Spin conditions in density-matrix bounds: TiCN, (5e, 7o)

The model geometry, chosen for the quartet, is linear, with these bond lengths in Å: Ti–C 2.06; C–N 1.18. H is the Coulomb Hamiltonian of 5 electrons in the 7 natural orbitals of a CASSCF/cc-pVDZ solution, averaged equally over ⁴B₁ and ²B₁, with 15 inner orbitals (9 a₁, 3 b₁, 3 b₂) kept full. This finite model is defined by its integrals in double precision, and its lower bounds say nothing about the continuum.

Orbitals (C2v labels; main atomic weights; outer means beyond the valence shells):
1 (a₁): σ(Ti–C); C 2p 43%, C 2s 43%
2 (a₁): Ti 4sσ
3 (a₁), 4 (a₂): Ti 3dδ
5 (b₁), 6 (b₂): Ti 3dπ
7 (a₁): outer σ

The determinant Φ with occupations |2101010⟩ and unpaired spins up lies at −940.7426 hartree. E is H's lowest quartet eigenvalue, in millihartree (mEh) from there, and −E will be called the correlation energy. How much does each way of imposing the spin tighten the lower bound, and can the bounds order the quartet and the doublet of this H?

Energy bounds are rounded outwards (lower ones down, upper ones up). The gaps and percentages that follow come from the printed numbers, and are rounded up where marked ≤.

⟨H⟩ is linear in the one- and two-electron density matrices (the moments), so its minimum under conditions that every state obeys is a lower bound, here certified in interval arithmetic. The minimizing moments are called the optimum. With annihilators a, occupations n = a†a and their total N, ⟨B†B⟩ ≥ 0 for any linear combination B of monomials aa (D), a†a† (Q) or a†a (G). For aaa (T1) or a†aa (T2), the three-electron terms cancel in ⟨B†B + BB†⟩ ≥ 0. T2′ is ⟨B†B + CC†⟩ ≥ 0, where C is of type a†aa and B adds single annihilators to it.

Full CI (60 ⁴B₁ functions) gives a state Ψ with the leading weights |2101010⟩ 0.497, |2110100⟩ 0.497, |0110102⟩ 0.0024, |0101012⟩ 0.0024 and occupations 1.989, 1.000, 0.500, 0.500, 0.500, 0.500, 0.011. With such a weight, Φ may lie well above the Hartree–Fock determinant, which would make relative gaps look smaller. Another quartet has practically the same energy, so an optimum may resemble a mixture of states more than Ψ. Ψ proves E ≤ −21.311 and is numerically exact, so a lower bound's gap to that is its own slack. The lowest doublet (²B₁, led by |2101010⟩ 0.496, |2110100⟩ 0.496) is at most 0.435 and the lowest sextet (⁶A₁, led by |1101110⟩ 0.964, |0101111⟩ 0.030) is at most 325.8.

With only ⟨X(N − 5)⟩ = 0, for X = 1 or a†a, every spin is admitted. ⟨X(S_z − 3/2)⟩ = 0 admits every S ≥ 3/2. ⟨S²⟩ = 15/4 on spin-averaged moments admits mixtures, such as 5/8 doublet and 3/8 sextet (5/8×3/4 + 3/8×35/4 = 15/4). Those trial states give 5/8×0.435 + 3/8×325.8 ≈ 122.4, which is above E, so this mixture does no harm. One can also fix ⟨S²⟩ together with any S_z of the quartet. In the top component, S_z = 3/2, which is Ψ's and has 4 ↑ and 1 ↓ electrons, ⟨S₋S₊⟩ = 15/4 − 3/2×5/2 = 0, so ⟨XS₊⟩ = 0 as well.

Lower bounds on E, with gaps over the correlation energy (– was not run):
imposed | moments | DQG | DQG+T1 | DQG+T1+T2′ | seconds | ⟨S²⟩ at DQG
no spin | 215 | −22.375 (5.0%) | −21.816 (2.4%) | −21.321 (0.047%) | 0.1/0.2/0.9 | 3.71
S², averaged | 215 | −22.266 (4.5%) | −21.743 (2.0%) | −21.321 (0.047%) | 0.1/0.2/1.3 | 3.75
S_z = 3/2 alone | 513 | −21.424 (0.53%) | −21.316 (0.023%) | – | 0.5/1.1 | 3.75
S², S_z = 1/2 | 513 | −22.119 (3.8%) | −21.583 (1.3%) | – | 0.4/0.6 | 3.75
S², S_z = 3/2, S₊ | 513 | −21.421 (0.52%) | −21.314 (0.014%) | −21.312 (≤ 0.0047%) | 0.3/0.7/4.7 | 3.75

The top component closes 88% of the averaged DQG gap.

Even in the top component, the DQG optimum violates T1, for example on orbitals 3, 4 [Ti 3dδ], 5, 6 [Ti 3dπ] and 7 [outer σ]. Take B₁ = a₇↑a₅↑a₃↑, B₂ = a₇↑a₆↑a₄↑ and B₃ = a₆↑a₄↑a₃↑ (braces are anticommutators).
rounded mean of | Ψ | DQG
{B₁†, B₁} = n₃↑n₅↑n₇↑ + (1−n₃↑)(1−n₅↑)(1−n₇↑) = 1 − n₃↑ − n₅↑ − n₇↑ + n₃↑n₅↑ + n₃↑n₇↑ + n₅↑n₇↑ | 0.4999 | 0.2496
{B₂†, B₂} = n₄↑n₆↑n₇↑ + (1−n₄↑)(1−n₆↑)(1−n₇↑) | 0.4999 | 0.2496
{B₃†, B₃} = n₃↑n₄↑n₆↑ + (1−n₃↑)(1−n₄↑)(1−n₆↑) | 0.0000 | −0.0001
{B₁†, B₂} = [n₇↑ + (1−n₇↑)]a†₃↑a†₅↑a₆↑a₄↑ = a†₃↑a†₅↑a₆↑a₄↑ | 0.4999 | 0.2479
{B₁†, B₃} = [n₃↑ + (1−n₃↑)]a†₅↑a†₇↑a₆↑a₄↑ = a†₅↑a†₇↑a₆↑a₄↑ | 0.0000 | 0.0016
{B₂†, B₃} = [n₄↑n₆↑ − (1−n₄↑)(1−n₆↑)]a†₇↑a₃↑ = −(1 − n₄↑ − n₆↑)a†₇↑a₃↑ | 0.0000 | −0.0016
The last column's −0.0001 for B₃ is already impossible, and the cross terms make it worse. For B = B₁ − B₂ − 2B₃, ⟨B†B + BB†⟩ = 0.2496 + 0.2496 − 4×0.0001 − 2×0.2479 − 4×0.0016 − 4×0.0016 = −0.0098, against 0.0000 in Ψ. Alone, this 3×3 block gives E ≥ −21.406, closing 14% of the gap.

There too, the DQG optimum violates T2, for example on orbitals 3, 4 [Ti 3dδ], 5, 6 [Ti 3dπ] and 7 [outer σ]. Take B₁ = a†₇↓a₆↑a₄↑, B₂ = a†₇↓a₅↑a₃↑ and B₃ = a†₇↓a₇↑a₅↑.
rounded mean of | Ψ | DQG
{B₁†, B₁} = n₄↑n₆↑(1−n₇↓) + (1−n₄↑)(1−n₆↑)n₇↓ = n₇↓ + n₄↑n₆↑ − n₄↑n₇↓ − n₆↑n₇↓ | 0.4999 | 0.2496
{B₂†, B₂} = n₃↑n₅↑(1−n₇↓) + (1−n₃↑)(1−n₅↑)n₇↓ | 0.4999 | 0.2496
{B₃†, B₃} = n₅↑n₇↑(1−n₇↓) + (1−n₅↑)(1−n₇↑)n₇↓ | 0.0002 | 0.0002
{B₁†, B₂} = [(1−n₇↓) + n₇↓]a†₄↑a†₆↑a₅↑a₃↑ = a†₄↑a†₆↑a₅↑a₃↑ | 0.4999 | 0.2479
{B₁†, B₃} = [(1−n₇↓) + n₇↓]a†₄↑a†₆↑a₇↑a₅↑ = a†₄↑a†₆↑a₇↑a₅↑ | 0.0000 | 0.0016
{B₂†, B₃} = −[n₅↑(1−n₇↓) − (1−n₅↑)n₇↓]a†₃↑a₇↑ = −(n₅↑ − n₇↓)a†₃↑a₇↑ | 0.0000 | −0.0016
For B = B₁ − B₂ − B₃, the last column gives ⟨B†B + BB†⟩ = 0.2496 + 0.2496 + 0.0002 − 2×0.2479 − 2×0.0016 − 2×0.0016 = −0.0028, against 0.0002 in Ψ. Alone, this 3×3 block gives E ≥ −21.410, closing 10% of the gap.

With averaged moments, the DQG optimum violates T1, for example on orbitals 1 [σ(Ti–C)], 5 [Ti 3dπ] and 7 [outer σ]. For B = a₇↑a₅↓a₁↑, {B†, B} = n₁↑n₅↓n₇↑ + (1−n₁↑)(1−n₅↓)(1−n₇↑) = 1 − n₁↑ − n₅↓ − n₇↑ + n₁↑n₅↓ + n₁↑n₇↑ + n₅↓n₇↑ has the mean 0.0002 in the averaged Ψ, but −0.0009 in that optimum.

The doublet is bounded with averaged moments and ⟨S²⟩ = 3/4. With the top component's bounds and the two trial energies, that encloses its height above the quartet.
conditions | doublet ≥ | at least | at most
DQG | −2.43 | −2.43 − (−21.311) = 18.881 | 0.435 − (−21.421) = 21.856
DQG+T1 | −1.021 | −1.021 − (−21.311) = 20.290 | 0.435 − (−21.314) = 21.749
DQG+T1+T2′ | 0.360 | 0.360 − (−21.311) = 21.671 | 0.435 − (−21.312) = 21.747
DQG proves that the quartet is the lower of the two in these orbitals, and the last rung pins the splitting to a width of 0.076, or 0.35% of the trial energies' difference.